Choosing moments to bound the energy of a seven-site cluster with nine bonds in the Hubbard model

The seven sites have one orbital each, and the nine bonds are 1–2–3–4–5–6, 1–6, 3–5, 3–6 and 4–7. The Hamiltonian is H = −t Σ hᵢⱼ + U Σ nᵢ↑nᵢ↓, where hᵢⱼ = Σσ (c†ᵢσ cⱼσ + h.c.) hops along a bond. Here t = 1 and U = 6, so energies are in units of t.

E₀ is the lowest energy of this finite lattice model with seven electrons. Which of eight families of constraints raise a lower bound on it most cheaply?

Bounds are rounded outwards (lower ones down, upper ones up). Unless stated otherwise, gaps and percentages come from the printed numbers.

The one-electron levels are −2.902, −1.249, −0.449, 0, 1, 1.390 and 2.210, so seven free electrons leave an open shell, with one in the orbital at 0, at a total of −9.20. With the interaction, the best determinant found gives E₀ ≤ −2.525, and a Lanczos vector of spin 1/2 over 1225 determinants gives E₀ ≤ −3.104. Their difference, 0.579, serves as the correlation energy.

A ground state chosen with total Sᶻ = ½ makes the matrix ⟨A†B⟩ positive semidefinite for A, B in any list of operators, and has ⟨A†(Σnᵢ − 7)⟩ = ⟨A†(Sᶻ − ½)⟩ = 0, so the least ⟨H⟩ under these conditions is a lower bound. The first list has 1, cᵢσ, nᵢ, nᵢ↑nᵢ↓, cᵢ↑cᵢ↓, the spins Sᵢ and their adjoints. There are 294 unknown moments, and the bound is −9.030. No state has the optimal moments found. They make site 4 empty, single and double with probabilities p₀ = 0.000, p₁ = 1.000 and p₂ = 0.000, for which Cauchy–Schwarz limits √(⟨h₃₄⟩² + ⟨h₄₅⟩² + ⟨h₄₇⟩²) to √(8p₁)(√p₀ + √p₂) = 0.00, yet they have √(0.810² + 0.675² + 1.597²) = 1.91.

At site 4 the equations of motion are
  [c₄↑, H] = −c₃↑ − c₅↑ − c₇↑ + 6n₄↓c₄↑,
  [n₄↓c₄↑, H] = 6n₄↓c₄↑ − (n₄↓c₃↑ − S⁻₄c₃↓ + c†₃↓c₄↑c₄↓) − (n₄↓c₅↑ − S⁻₄c₅↓ + c†₅↓c₄↑c₄↓) − (n₄↓c₇↑ − S⁻₄c₇↓ + c†₇↓c₄↑c₄↓).
They suggest some of these eight candidates, each taken together with adjoints, spin-rotated images and i ↔ j:
- Hubbard operators: nᵢ↓cᵢ↑ on the 7 sites
- bond hops: c†ᵢσ cⱼσ′ on the 9 bonds
- spin-dressed electrons: Sᶻᵢcⱼ↑ + S⁻ᵢcⱼ↓ on the 9 bonds
- charge-dressed electrons: nᵢcⱼ↑ on the 9 bonds
- spin-3/2 operators: S⁺ᵢcⱼ↓ on the 9 bonds
- spin-dressed Hubbard operators: Sᶻᵢ(nⱼ↓ − ½)cⱼ↑ + S⁻ᵢ(nⱼ↑ − ½)cⱼ↓ on the 9 bonds
- distant spin dressings: Sᶻᵢcₖ↑ + S⁻ᵢcₖ↓ on the 8 pairs i, k two bonds apart
- three-site density matrices: ρ ⪰ 0 on the 13 connected triples

Each round tries every candidate left. The table gives the share of the remaining gap that it closes, and in brackets the moments that it adds. Of those that close at least 2% and a third of the round's largest share, the best per added moment is kept. A row ends when its family is kept, and too large means over 3500 moments. We stop after four rounds. Figures for sets whose bounds aren't printed use unrounded values.

candidate | round 1 | round 2 | round 3 | round 4
Hubbard operators | 83% (126)
bond hops | 80% (712) | 11% (676) | 10% (547) | 3% (451)
spin-dressed electrons | 0.1% (527) | 65% (641)
charge-dressed electrons | 64% (476) | 14% (578) | 9% (906) | 8% (1145)
spin-3/2 operators | 0.1% (769) | 1% (892) | 27% (939) | 12% (1030)
spin-dressed Hubbard operators | 0.1% (594) | 25% (641) | 23% (894) | 34% (1203)
distant spin dressings | <0.1% (437) | 18% (543) | 43% (968)
three-site density matrices | 78% (2247) | 36% (2145) | 31% (1792) | too large

round | added | moments | largest block | seconds for the kept set | E₀ ≥ | gap/correlation energy
1 | Hubbard operators | 420 | 20 | 0.07 | −4.111 | 174%
2 | spin-dressed electrons | 1061 | 32 | 0.8 | −3.461 | 62%
3 | distant spin dressings | 2029 | 48 | 3.6 | −3.307 | 35%
4 | spin-dressed Hubbard operators | 3232 | 66 | 13 | −3.238 | 23%

The spin-dressed electrons work together with the Hubbard operators: they raise the bound by 0.004 in round 1, but by 0.650 in round 2. Once the Hubbard operators are in, the gain from bond hops falls from 4.746 to 0.113. Leaving one family out of the final set multiplies its gap by 38 (Hubbard operators), 3.5 (spin-dressed electrons), 2.1 (distant spin dressings) and 1.51 (spin-dressed Hubbard operators).

Here are some uncertified moments of the optima found, beside the trial state's. Spin correlations are left out where the energy needn't fix them yet.

moment | round 1 | round 2 | round 4 | trial state
⟨n₁⟩ | 1.001 | 1.002 | 1.002 | 0.997
⟨n₂⟩ | 1.003 | 1.007 | 1.011 | 1.016
⟨n₃⟩ | 0.994 | 1.000 | 1.005 | 1.021
⟨n₄⟩ | 0.998 | 0.997 | 0.995 | 0.982
⟨n₅⟩ | 1.000 | 0.995 | 0.992 | 1.006
⟨n₁↑n₁↓⟩ | 0.054 | 0.057 | 0.056 | 0.049
⟨n₂↑n₂↓⟩ | 0.053 | 0.062 | 0.065 | 0.066
⟨n₃↑n₃↓⟩ | 0.075 | 0.078 | 0.078 | 0.076
⟨n₄↑n₄↓⟩ | 0.071 | 0.072 | 0.071 | 0.064
⟨n₅↑n₅↓⟩ | 0.063 | 0.065 | 0.062 | 0.061
⟨h₁₂⟩ | 0.822 | 0.779 | 0.750 | 0.720
⟨h₁₆⟩ | 0.790 | 0.739 | 0.705 | 0.631
⟨h₂₃⟩ | 0.737 | 0.790 | 0.766 | 0.787
⟨h₃₄⟩ | 0.669 | 0.586 | 0.548 | 0.564
⟨h₃₅⟩ | 0.691 | 0.486 | 0.425 | 0.124
⟨S₁·S₂⟩ | – | −0.417 | −0.390 | −0.384
⟨S₁·S₆⟩ | – | −0.381 | −0.335 | −0.306
⟨S₂·S₃⟩ | – | −0.386 | −0.365 | −0.414
⟨S₃·S₄⟩ | – | −0.217 | −0.173 | −0.222

The mean occupations per one-electron orbital, each rounded on its own, are:

level | round 1 | round 2 | round 4 | trial state
−2.902 | 1.901 | 1.766 | 1.760 | 1.737
−1.249 | 1.619 | 1.616 | 1.588 | 1.534
−0.449 | 1.282 | 1.335 | 1.294 | 1.259
0.000 | 1.051 | 1.071 | 1.070 | 1.046
1.000 | 0.549 | 0.553 | 0.544 | 0.624
1.390 | 0.407 | 0.417 | 0.455 | 0.515
2.210 | 0.190 | 0.242 | 0.288 | 0.285

With the multipliers checked in interval arithmetic, the families kept give −3.238 ≤ E₀ ≤ −3.104. For other values of U, here is the bracket with the first list and Hubbard operators, and the share of it that one more family closes. Families that would need 1800 moments or more in the original model are left out.

U | −8 | −2 | 1 | 2 | 4 | 8 | 16
E₀ ≤ | −28.405 | −13.110 | −7.578 | −6.199 | −4.213 | −2.454 | −1.313
E₀ ≥ | −29.686 | −13.478 | −7.708 | −6.610 | −5.103 | −3.410 | −1.965
bond hops | 5% | 8% | 6% | 9% | 11% | 11% | 10%
spin-dressed electrons | 15% | 25% | 58% | 59% | 60% | 69% | 76%
charge-dressed electrons | 35% | 36% | 32% | 21% | 15% | 14% | 12%
spin-3/2 operators | 5% | 2% | 6% | 3% | 1% | 1% | 1%
spin-dressed Hubbard operators | 6% | 8% | 14% | 14% | 17% | 35% | 68%
distant spin dressings | 14% | 26% | 35% | 28% | 20% | 16% | 9%